Which types of cubic operator raise the lower bound

Example 1: BeS at 1.95 Å (singlet), in cc-pVDZ

BeS, with its nuclei 1.95 Å apart along z. We keep 8 electrons in 26 localized RHF/cc-pVDZ orbitals, and freeze 12 core electrons. Filled in Hartree–Fock: 1 = σ(Be–S), 2 = πx(Be–S), 3 = πy(Be–S), 4 = s(S). Empty: 5 = sp(Be), 6 = σ*(Be–S), 7 = πx*(Be–S), 8 = πy*(Be–S). Outer (empty, and beyond the valence shells): 9–17 = s, px, py, pz, dxy, dyz, dz², dxz, dx²−y² on Be; 18–26 = s, px, py, pz, dxy, dyz, dz², dxz, dx²−y² on S.

H is the Hamiltonian in these orbitals, defined by its integrals rounded to doubles, and E₀ is its lowest singlet energy, in this finite basis and not the continuum. Energies are in millihartree, measured from the Hartree–Fock energy, rounded to −412.10899 hartree. Hartree–Fock means the solution that our iterations reach, which need not be the lowest. Bounds are proved, rounding errors included, and other numbers are only computed. The bounds are rounded outwards, and the windows between them come from the printed numbers, as do percentages. A solve can stop short of its optimum, usually by under 0.1 millihartree, so two solves of the same program can differ slightly.

A lower bound L comes from a semidefinite program that writes H − L as a sum of squares, plus terms that vanish at this electron number and spin. The P, Q and G conditions supply the squares O†O in which O is a sum of terms a_p a_q (P), of terms a†_p a†_q (Q), or of terms a†_p a_q and a constant (G). The T2′ condition supplies (C + u)†(C + u) + (C + v)(C + v)†, whose three-body parts cancel. Here C is a sum of cubic terms a†_p a_q a_r, and u and v are sums of single annihilators. We use the doublet part of T2′, in which C has spin ½ and is a sum of terms E_pq a_r, where E_pq = a†_p↑ a_q↑ + a†_p↓ a_q↓. The dual program minimizes the energy over one- and two-electron density matrices that give the vanishing terms a zero mean and no allowed square a negative one. No real state need have these relaxed density matrices. A square's mean is a quadratic form in its coefficients, so each condition says that this form's matrix has no negative eigenvalue. To write it, we normal-order the terms with respect to Hartree–Fock, and count distinct products of spin-orbital operators as orthonormal.

An upper bound comes from a trial state, for which we try two or more choices of orbitals and starting point, suggested by a rough solve with T2′, and keep the most promising. Apart from the bound, we compute the state's second-order perturbation correction, from a random sample of its terms if there are too many to sum.

A selected-CI trial state of about 1 million determinants in natural orbitals gives E₀ ≤ −197.8, and second-order perturbation theory would lower its energy by 0.12. P, Q and G give E₀ ≥ −250.4, so the window between the bounds is 52.6 wide.

The whole T2′ matrix has rows for 26³ = 17576 index triples pqr. It gives E₀ ≥ −200.7, a window of 2.9. We now build it up by type, with u and v ranging over all orbitals. We sort the orbitals into classes: n = 4 (filled, on one atom); f = 1–3 (other filled); e = 5–8 (empty valence); o = 9–26 (outer). A pattern such as o†no stands for the terms a†_p a_q a_r with p in o, one of q and r in n and the other in o, and ∗ is any orbital. Each round tries adding each of several patterns, and keeps the one that gains most per new triple. We stop after 11 rounds, or sooner if we have 94% of the whole matrix's gain or fewer than three candidates.

Before trying a change, we find the lowest and the fifth-lowest eigenvalue of the enlarged T2′ matrix at the present relaxed density matrices, in thousandths. A negative eigenvalue is a violation, and any above −0.05 is shown as 0.

We consider the patterns with at most one ∗. A round's candidates are those that hold under 45% of all triples and would add something, counting as one any that would add the same triples. If that makes 20 or more, we cut them down to those that would add at least 10% to our triples, or at least 2% of all triples. If there are more than twelve candidates, we make a quick estimate of the lowest eigenvalue with each, and try the seven with the lowest ratio of that to (new triples)^0.6, and four others at random.

Round 1. We try 11 of the 64 candidates.
pattern | new triples | lowest eigenvalue | fifth
n†oo | 324 | 0 | 0
f†eo | 432 | 0 | 0
f†e∗ | 576 | 0 | 0
f†o∗ | 1836 | −10.0 | −1.8
e†ne | 32 | 0 | 0
e†f∗ | 588 | −1.7 | −0.1
e†o∗ | 2448 | −2.4 | 0
o†f∗ | 2646 | −2.7 | −2.0
∗†ff | 234 | −1.0 | 0
∗†fe | 624 | −1.2 | 0
∗†fo | 2808 | −3.4 | −2.1
Gains (here and below, from the unrounded bounds), largest first: f†o∗ 1.7, ∗†fo 1.2, o†f∗ 1.0, e†f∗ 0.10, e†o∗ 0.10, ∗†ff 0.03, n†oo 0.00, f†eo 0.00, f†e∗ 0.00, e†ne 0.00, ∗†fe 0.00.
We add f†o∗, which makes 1836 triples and gives E₀ ≥ −248.7, a window of 50.9.

Round 2, with f†o∗. We try 11 of the 26 candidates.
pattern | new triples | lowest eigenvalue | fifth
n†e∗ | 192 | −4.3 | 0
n†oo | 324 | −10.8 | 0
n†o∗ | 612 | −15.0 | −0.5
e†n∗ | 204 | −5.6 | 0
o†no | 648 | −6.0 | −0.2
o†f∗ | 2646 | −4.9 | −2.3
∗†ne | 208 | −4.4 | 0
∗†ff | 234 | −4.6 | −0.1
∗†fe | 624 | −10.0 | −0.9
∗†fo | 2484 | −6.2 | −3.2
∗†ee | 416 | −11.6 | 0
Gains, largest first: n†o∗ 4.6, o†f∗ 4.0, ∗†fo 4.0, n†oo 3.2, o†no 2.6, ∗†fe 2.4, ∗†ee 2.1, e†n∗ 1.2, ∗†ff 0.91, n†e∗ 0.88, ∗†ne 0.86.
We add n†oo, which makes 2160 triples and gives E₀ ≥ −245.5, a window of 47.7.

Round 3, with f†o∗ and n†oo. We try 11 of the 22 candidates.
pattern | new triples | lowest eigenvalue | fifth
n†o∗ | 288 | −6.0 | 0
e†f∗ | 588 | −7.6 | −2.8
e†e∗ | 768 | −9.0 | 0
o†no | 648 | −5.0 | −0.2
o†fe | 432 | −2.6 | −0.3
o†ee | 288 | −0.2 | 0
o†e∗ | 3456 | −4.7 | −1.4
∗†no | 828 | −5.9 | −0.7
∗†ff | 234 | −2.0 | −0.2
∗†fe | 624 | −10.2 | −1.3
∗†ee | 416 | −12.7 | 0
Gains, largest first: ∗†fe 3.0, e†e∗ 2.9, ∗†ee 2.7, e†f∗ 2.5, o†e∗ 2.2, ∗†no 2.2, o†no 1.8, n†o∗ 1.5, o†fe 0.95, ∗†ff 0.58, o†ee 0.06.
We add ∗†ee, which makes 2576 triples and gives E₀ ≥ −242.8, a window of 45.0.

Round 4, with f†o∗, n†oo and ∗†ee. We try 11 of the 19 candidates.
pattern | new triples | lowest eigenvalue | fifth
n†o∗ | 288 | −10.2 | 0
e†f∗ | 588 | −6.0 | −3.4
e†e∗ | 704 | −7.5 | −0.2
o†no | 648 | −6.2 | −0.6
o†n∗ | 918 | −6.8 | −0.7
o†fe | 432 | −3.5 | −0.7
o†f∗ | 2646 | −7.1 | −2.1
o†e∗ | 3168 | −4.5 | −1.9
∗†no | 828 | −7.0 | −0.7
∗†fe | 624 | −14.3 | −2.9
∗†fo | 2484 | −7.0 | −4.0
Gains, largest first: o†f∗ 4.5, ∗†fo 4.4, ∗†fe 3.0, o†n∗ 2.7, ∗†no 2.7, e†f∗ 2.5, o†no 2.4, o†e∗ 2.1, e†e∗ 2.0, n†o∗ 1.9, o†fe 0.73.
We add n†o∗, which makes 2864 triples and gives E₀ ≥ −240.8, a window of 43.0.

Round 5, with f†o∗, n†oo, ∗†ee and n†o∗. We try 11 of the 18 candidates.
pattern | new triples | lowest eigenvalue | fifth
e†fo | 432 | −3.7 | −2.6
e†f∗ | 588 | −6.3 | −3.4
e†e∗ | 704 | −7.2 | −1.6
e†o∗ | 2448 | −8.1 | −3.4
o†no | 648 | −5.5 | −1.0
o†n∗ | 918 | −5.8 | −1.1
o†fe | 432 | −2.7 | −0.6
o†fo | 1944 | −5.9 | −1.7
o†oo | 5832 | −2.1 | −1.7
∗†no | 792 | −5.9 | −1.2
∗†fe | 624 | −15.0 | −3.1
Gains, largest first: o†fo 3.9, ∗†fe 3.4, e†o∗ 3.1, e†f∗ 2.6, o†n∗ 2.3, e†e∗ 2.2, ∗†no 2.2, o†no 2.0, o†oo 1.2, e†fo 0.83, o†fe 0.62.
We add ∗†fe, which makes 3488 triples and gives E₀ ≥ −237.4, a window of 39.6.

Round 6, with f†o∗, n†oo, ∗†ee, n†o∗ and ∗†fe. We try 11 of the 16 candidates.
pattern | new triples | lowest eigenvalue | fifth
e†fo | 432 | −3.9 | −1.1
e†f∗ | 492 | −4.4 | −1.6
e†e∗ | 608 | −3.6 | −1.2
e†o∗ | 2448 | −8.1 | −2.3
o†no | 648 | −5.8 | −1.5
o†n∗ | 918 | −6.0 | −1.7
o†f∗ | 2214 | −5.7 | −3.2
o†eo | 2592 | −2.6 | −1.5
o†e∗ | 2736 | −2.9 | −1.5
∗†no | 792 | −6.3 | −2.3
∗†eo | 3168 | −3.9 | −2.5
Gains, largest first: o†f∗ 7.8, e†o∗ 4.0, o†n∗ 3.8, ∗†eo 3.6, ∗†no 3.1, o†no 2.8, o†e∗ 2.7, e†f∗ 2.6, o†eo 2.4, e†e∗ 1.5, e†fo 0.93.
We add e†f∗, which makes 3980 triples and gives E₀ ≥ −234.8, a window of 37.0.

Round 7, with f†o∗, n†oo, ∗†ee, n†o∗, ∗†fe and e†f∗. We try 11 of the 13 candidates.
pattern | new triples | lowest eigenvalue | fifth
e†eo | 576 | −3.9 | −0.7
e†e∗ | 608 | −4.8 | −1.1
e†oo | 1296 | −1.3 | −0.3
e†o∗ | 2016 | −5.7 | −1.1
o†no | 648 | −5.0 | −1.3
o†n∗ | 918 | −5.2 | −2.0
o†fo | 1944 | −5.0 | −2.5
o†f∗ | 2214 | −5.1 | −4.4
o†oo | 5832 | −2.0 | −1.7
∗†no | 792 | −5.3 | −1.9
∗†eo | 3168 | −4.5 | −2.1
Gains, largest first: o†f∗ 14.5, o†fo 6.7, o†n∗ 5.0, ∗†eo 4.9, o†oo 4.8, ∗†no 3.0, e†o∗ 2.9, o†no 2.7, e†e∗ 2.0, e†eo 1.6, e†oo 0.77.
We add o†f∗, which makes 6194 triples and gives E₀ ≥ −220.3, a window of 22.5.

Round 8, with f†o∗, n†oo, ∗†ee, n†o∗, ∗†fe, e†f∗ and o†f∗.
pattern | new triples | lowest eigenvalue | fifth
e†eo | 576 | −3.5 | −0.4
e†e∗ | 608 | −4.9 | −0.8
e†oo | 1296 | −0.8 | −0.2
e†o∗ | 2016 | −4.5 | −0.8
o†no | 648 | −1.4 | −0.4
o†n∗ | 810 | −2.0 | −1.0
o†eo | 2592 | −1.7 | −0.7
o†e∗ | 2736 | −1.9 | −0.9
o†oo | 5832 | −1.8 | −0.6
∗†no | 792 | −1.6 | −0.6
∗†eo | 3168 | −4.2 | −1.1
Gains, largest first: o†n∗ 5.3, ∗†eo 4.7, o†e∗ 4.0, o†oo 3.8, e†o∗ 3.3, o†eo 3.2, e†e∗ 2.6, ∗†no 2.0, e†eo 1.8, o†no 1.6, e†oo 0.82.
We add o†n∗, which makes 7004 triples and gives E₀ ≥ −215.0, a window of 17.2.

Round 9, with f†o∗, n†oo, ∗†ee, n†o∗, ∗†fe, e†f∗, o†f∗ and o†n∗.
pattern | new triples | lowest eigenvalue | fifth
e†eo | 576 | −2.1 | −0.3
e†e∗ | 608 | −3.7 | −0.6
e†oo | 1296 | −0.3 | −0.1
e†o∗ | 2016 | −2.6 | −0.6
o†eo | 2592 | −1.4 | −0.6
o†oo | 5832 | −1.0 | −0.2
∗†eo | 3168 | −2.6 | −0.8
Gains, largest first: ∗†eo 3.8, e†o∗ 3.0, e†e∗ 2.7, o†eo 2.3, e†eo 1.9, o†oo 1.7, e†oo 0.71.
We add e†e∗, which makes 7612 triples and gives E₀ ≥ −212.3, a window of 14.5.

Round 10, with f†o∗, n†oo, ∗†ee, n†o∗, ∗†fe, e†f∗, o†f∗, o†n∗ and e†e∗.
pattern | new triples | lowest eigenvalue | fifth
e†oo | 1296 | −0.4 | −0.1
e†o∗ | 1440 | −0.7 | −0.2
o†eo | 2592 | −0.9 | −0.4
o†oo | 5832 | −1.2 | −0.2
Gains, largest first: o†eo 1.8, o†oo 1.8, e†o∗ 1.1, e†oo 0.70.
We add e†o∗, which makes 9052 triples and gives E₀ ≥ −211.2, a window of 13.4.

Round 11, with f†o∗, n†oo, ∗†ee, n†o∗, ∗†fe, e†f∗, o†f∗, o†n∗, e†e∗ and e†o∗. We try 11 of the 19 candidates.
pattern | new triples | lowest eigenvalue | fifth
n†nn | 1 | −0.8 | 0
n†nf | 6 | −1.1 | −0.2
n†ff | 9 | −1.2 | −0.3
f†nf | 18 | −2.0 | −0.6
f†ne | 24 | −1.0 | −0.2
f†n∗ | 45 | −2.7 | −0.9
f†ff | 27 | −2.3 | −0.7
f†f∗ | 45 | −2.3 | −1.7
e†nn | 4 | −1.3 | 0
∗†nn | 8 | −1.6 | −0.1
∗†ff | 36 | −2.7 | −1.3
Gains, largest first: f†f∗ 5.0, f†n∗ 3.9, ∗†ff 3.4, f†nf 2.6, f†ff 2.4, ∗†nn 2.0, e†nn 1.3, n†nf 0.93, n†ff 0.80, f†ne 0.77, n†nn 0.25.
We add e†nn, which makes 9056 triples and gives E₀ ≥ −209.9, a window of 12.1.

So 52% of the triples gain 40.5 of the possible 49.7, or 81%.

Example 2: the hydroperoxide ion with its O1–O2 bond stretched to 3.65 Å, in 6-31+G

The definitions and methods carry over from above, with every symbol now referring to this example.

The hydroperoxide ion (HO₂⁻, SMILES O[O-], with its heavy atoms numbered from the left), with its O1–O2 bond stretched from 1.46 to 3.65 Å. Its nuclei are fixed at these points, in Å:
O1 0.217 1.695 0
O2 −0.128 −1.939 0
H −0.71 1.958 0
We keep 14 electrons in 26 localized RHF/6-31+G orbitals, and freeze 4 core electrons. Filled in Hartree–Fock: 1 = s(O1), 2 = pz(O1), 3 = p(O1), 4 = σ(O1–H), 5 = s(O2), 6 = p(O2), 7 = pz(O2). Empty: 8 = σ*(O1–H), 9 = p′(O2). Outer (empty, and beyond the valence shells): 10–17 = s, s′, px, py, pz, px′, py′, pz′ on O1; 18–25 = s, s′, px, py, pz, px′, py′, pz′ on O2; 26 = s on H.

Energies are in millihartree, measured from the Hartree–Fock energy, rounded to −150.02959 hartree.

A selected-CI trial state of about 500,000 determinants in natural orbitals gives E₀ ≤ −320.2, and second-order perturbation theory would lower its energy by 1.9. P, Q and G give E₀ ≥ −412.2, so the window between the bounds is 92.0 wide.

The whole T2′ matrix has rows for 26³ = 17576 index triples pqr. It gives E₀ ≥ −354.5, a window of 34.3. We now build it up by type, with u and v ranging over all orbitals. We sort the orbitals into classes: f = 1–7 (filled); e = 8, 9 (empty valence); o = 10–26 (outer). A pattern such as o†fo stands for the terms a†_p a_q a_r with p in o, one of q and r in f and the other in o, and ∗ is any orbital.

We consider the patterns with at most one ∗.

Round 1. We try 11 of the 32 candidates.
pattern | new triples | lowest eigenvalue | fifth
f†fe | 196 | −1.9 | 0
f†f∗ | 2205 | −4.4 | −3.5
f†ee | 28 | 0 | 0
f†o∗ | 4165 | −11.1 | −3.0
e†fe | 56 | −3.2 | 0
e†f∗ | 630 | −5.6 | 0
e†ee | 8 | 0 | 0
e†e∗ | 200 | −4.1 | 0
o†f∗ | 5355 | −5.9 | −4.2
∗†ff | 1274 | −7.3 | −4.3
∗†fe | 728 | −5.1 | −1.5
Gains (here and below, from the unrounded bounds), largest first: o†f∗ 8.7, ∗†ff 6.2, f†o∗ 4.1, f†f∗ 1.8, ∗†fe 0.30, e†f∗ 0.20, e†e∗ 0.06, e†fe 0.03, f†fe 0.00, f†ee 0.00, e†ee 0.00.
We add ∗†ff, which makes 1274 triples and gives E₀ ≥ −406.0, a window of 85.8.

Round 2, with ∗†ff. We try 11 of the 23 candidates.
pattern | new triples | lowest eigenvalue | fifth
f†fe | 196 | −3.5 | −2.0
f†e∗ | 700 | −5.9 | −2.5
e†fo | 476 | −3.5 | −1.4
e†f∗ | 532 | −7.2 | −2.6
e†eo | 136 | −1.4 | −0.3
e†e∗ | 200 | −7.4 | −2.2
o†fe | 476 | −4.7 | −2.6
o†e∗ | 1700 | −7.6 | −4.9
∗†fe | 728 | −9.9 | −6.2
∗†fo | 6188 | −7.5 | −6.8
∗†oo | 7514 | −7.9 | −2.9
Gains, largest first: ∗†fo 17.2, ∗†fe 13.9, o†e∗ 13.9, ∗†oo 8.3, o†fe 8.0, f†e∗ 3.5, e†f∗ 3.0, e†e∗ 2.3, f†fe 1.6, e†fo 1.0, e†eo 0.61.
We add ∗†fe, which makes 2002 triples and gives E₀ ≥ −392.2, a window of 72.0.

Round 3, with ∗†ff and ∗†fe. We try 11 of the 15 candidates.
pattern | new triples | lowest eigenvalue | fifth
f†fo | 1666 | −3.3 | −2.2
f†eo | 476 | −2.5 | −0.3
f†e∗ | 504 | −3.3 | −0.6
f†oo | 2023 | −3.0 | −0.7
f†o∗ | 4165 | −9.3 | −3.1
e†fo | 476 | −2.3 | −1.7
e†oo | 578 | −0.3 | −0.1
o†eo | 1156 | −4.9 | −2.5
o†e∗ | 1224 | −8.1 | −2.5
o†oo | 4913 | −4.9 | −1.8
∗†eo | 1768 | −5.4 | −2.9
Gains, largest first: f†o∗ 11.8, o†e∗ 8.8, o†oo 6.6, ∗†eo 6.6, f†fo 5.9, o†eo 4.5, f†oo 2.4, f†e∗ 1.9, e†fo 1.8, f†eo 1.5, e†oo 0.21.
We add o†e∗, which makes 3226 triples and gives E₀ ≥ −383.3, a window of 63.1.

Round 4, with ∗†ff, ∗†fe and o†e∗. We try 11 of the 18 candidates.
pattern | new triples | lowest eigenvalue | fifth
f†ee | 28 | −1.1 | −0.2
f†eo | 476 | −1.5 | −0.4
f†e∗ | 504 | −2.0 | −0.7
f†o∗ | 4165 | −7.7 | −2.9
e†ee | 8 | −0.9 | 0
e†eo | 136 | −0.8 | −0.6
e†e∗ | 144 | −1.1 | −0.6
∗†fo | 6188 | −7.0 | −5.9
∗†ee | 36 | −1.1 | −0.4
∗†eo | 612 | −1.8 | −0.7
∗†oo | 7514 | −5.1 | −2.2
Gains, largest first: ∗†fo 19.2, f†o∗ 12.1, ∗†oo 7.7, ∗†eo 2.4, f†e∗ 2.1, f†eo 1.5, e†e∗ 1.3, e†eo 1.0, ∗†ee 0.66, f†ee 0.34, e†ee 0.24.
We add e†ee, which makes 3234 triples and gives E₀ ≥ −383.1, a window of 62.9.

Round 5, with ∗†ff, ∗†fe, o†e∗ and e†ee. We try 11 of the 15 candidates.
pattern | new triples | lowest eigenvalue | fifth
f†ee | 28 | −1.2 | −0.3
f†e∗ | 504 | −1.9 | −0.7
f†o∗ | 4165 | −7.8 | −2.9
e†fo | 476 | −1.6 | −1.1
e†eo | 136 | −0.9 | −0.6
e†oo | 578 | −0.6 | −0.1
e†o∗ | 1190 | −2.0 | −1.5
o†fo | 4046 | −6.1 | −4.9
o†oo | 4913 | −4.2 | −1.4
∗†eo | 612 | −1.9 | −0.8
∗†oo | 7514 | −5.1 | −2.1
Gains, largest first: f†o∗ 12.2, o†fo 11.8, ∗†oo 7.8, o†oo 4.3, e†o∗ 3.4, ∗†eo 2.4, f†e∗ 2.1, e†fo 1.9, e†eo 1.0, f†ee 0.36, e†oo 0.32.
We add f†ee, which makes 3262 triples and gives E₀ ≥ −382.7, a window of 62.5.

Round 6, with ∗†ff, ∗†fe, o†e∗, e†ee and f†ee. We try 11 of the 13 candidates.
pattern | new triples | lowest eigenvalue | fifth
f†fo | 1666 | −3.3 | −2.3
f†eo | 476 | −1.6 | −0.5
f†o∗ | 4165 | −8.5 | −3.0
e†fo | 476 | −1.7 | −1.1
e†eo | 136 | −0.9 | −0.6
e†o∗ | 1190 | −2.0 | −1.6
o†fo | 4046 | −7.2 | −5.4
o†oo | 4913 | −4.2 | −1.4
∗†fo | 6188 | −9.4 | −5.8
∗†eo | 612 | −1.9 | −0.7
∗†oo | 7514 | −5.9 | −2.3
Gains, largest first: ∗†fo 19.9, f†o∗ 13.6, o†fo 12.4, ∗†oo 8.1, f†fo 6.5, o†oo 4.4, e†o∗ 3.5, ∗†eo 2.9, e†fo 1.9, f†eo 1.7, e†eo 1.2.
We add e†eo, which makes 3398 triples and gives E₀ ≥ −381.5, a window of 61.3.

Round 7, with ∗†ff, ∗†fe, o†e∗, e†ee, f†ee and e†eo.
pattern | new triples | lowest eigenvalue | fifth
f†fo | 1666 | −3.4 | −1.9
f†eo | 476 | −1.5 | −0.5
f†oo | 2023 | −3.7 | −0.6
f†o∗ | 4165 | −7.8 | −2.6
e†fo | 476 | −1.7 | −1.4
e†oo | 578 | −0.7 | −0.1
e†o∗ | 1054 | −2.0 | −1.4
o†fo | 4046 | −6.6 | −5.3
o†oo | 4913 | −4.3 | −1.3
∗†fo | 6188 | −8.7 | −5.8
∗†oo | 7514 | −6.0 | −2.1
Gains, largest first: ∗†fo 19.9, f†o∗ 13.8, o†fo 12.3, ∗†oo 7.9, f†fo 6.7, o†oo 4.4, f†oo 3.1, e†o∗ 2.3, e†fo 1.9, f†eo 1.7, e†oo 0.40.
We add f†fo, which makes 5064 triples and gives E₀ ≥ −374.8, a window of 54.6.

Round 8, with ∗†ff, ∗†fe, o†e∗, e†ee, f†ee, e†eo and f†fo.
pattern | new triples | lowest eigenvalue | fifth
f†eo | 476 | −1.3 | −0.4
f†oo | 2023 | −3.6 | −0.4
f†o∗ | 2499 | −5.5 | −0.9
e†fo | 476 | −1.4 | −0.9
e†oo | 578 | −0.8 | −0.1
e†o∗ | 1054 | −1.6 | −1.0
o†fo | 4046 | −4.3 | −3.0
o†oo | 4913 | −1.5 | −1.0
∗†fo | 4522 | −4.3 | −3.3
∗†oo | 7514 | −5.0 | −1.3
Gains, largest first: ∗†fo 13.2, o†fo 11.5, ∗†oo 7.9, f†o∗ 7.0, f†oo 3.8, o†oo 3.8, e†o∗ 2.6, e†fo 2.0, f†eo 1.7, e†oo 0.57.
We add e†fo, which makes 5540 triples and gives E₀ ≥ −372.8, a window of 52.6.

Round 9, with ∗†ff, ∗†fe, o†e∗, e†ee, f†ee, e†eo, f†fo and e†fo.
pattern | new triples | lowest eigenvalue | fifth
f†eo | 476 | −1.2 | −0.3
f†oo | 2023 | −3.2 | −0.5
f†o∗ | 2499 | −4.4 | −0.8
e†oo | 578 | −0.8 | −0.1
o†fo | 4046 | −4.1 | −2.9
o†oo | 4913 | −1.5 | −1.1
∗†oo | 7514 | −4.9 | −1.6
Gains, largest first: o†fo 11.2, ∗†oo 8.4, f†o∗ 6.3, o†oo 4.2, f†oo 3.7, f†eo 1.7, e†oo 0.59.
We add f†eo, which makes 6016 triples and gives E₀ ≥ −371.1, a window of 50.9.

Round 10, with ∗†ff, ∗†fe, o†e∗, e†ee, f†ee, e†eo, f†fo, e†fo and f†eo.
pattern | new triples | lowest eigenvalue | fifth
f†oo | 2023 | −3.7 | −0.5
e†oo | 578 | −0.9 | −0.2
o†fo | 4046 | −4.6 | −2.9
o†oo | 4913 | −1.5 | −1.2
∗†oo | 7514 | −5.5 | −1.6
Gains, largest first: o†fo 11.3, ∗†oo 9.4, f†oo 4.6, o†oo 4.3, e†oo 0.61.
We add o†fo, which makes 10062 triples and gives E₀ ≥ −359.8, a window of 39.6.

Round 11, with ∗†ff, ∗†fe, o†e∗, e†ee, f†ee, e†eo, f†fo, e†fo, f†eo and o†fo.
pattern | new triples | lowest eigenvalue | fifth
f†oo | 2023 | −1.0 | −0.5
e†oo | 578 | −0.3 | −0.2
o†oo | 4913 | −1.1 | −0.7
∗†oo | 7514 | −1.4 | −1.1
Gains, largest first: ∗†oo 5.1, o†oo 2.8, f†oo 2.4, e†oo 0.23.
We add f†oo, which makes 12085 triples and gives E₀ ≥ −357.3, a window of 37.1.

So 69% of the triples gain 54.9 of the possible 57.7, or 95%.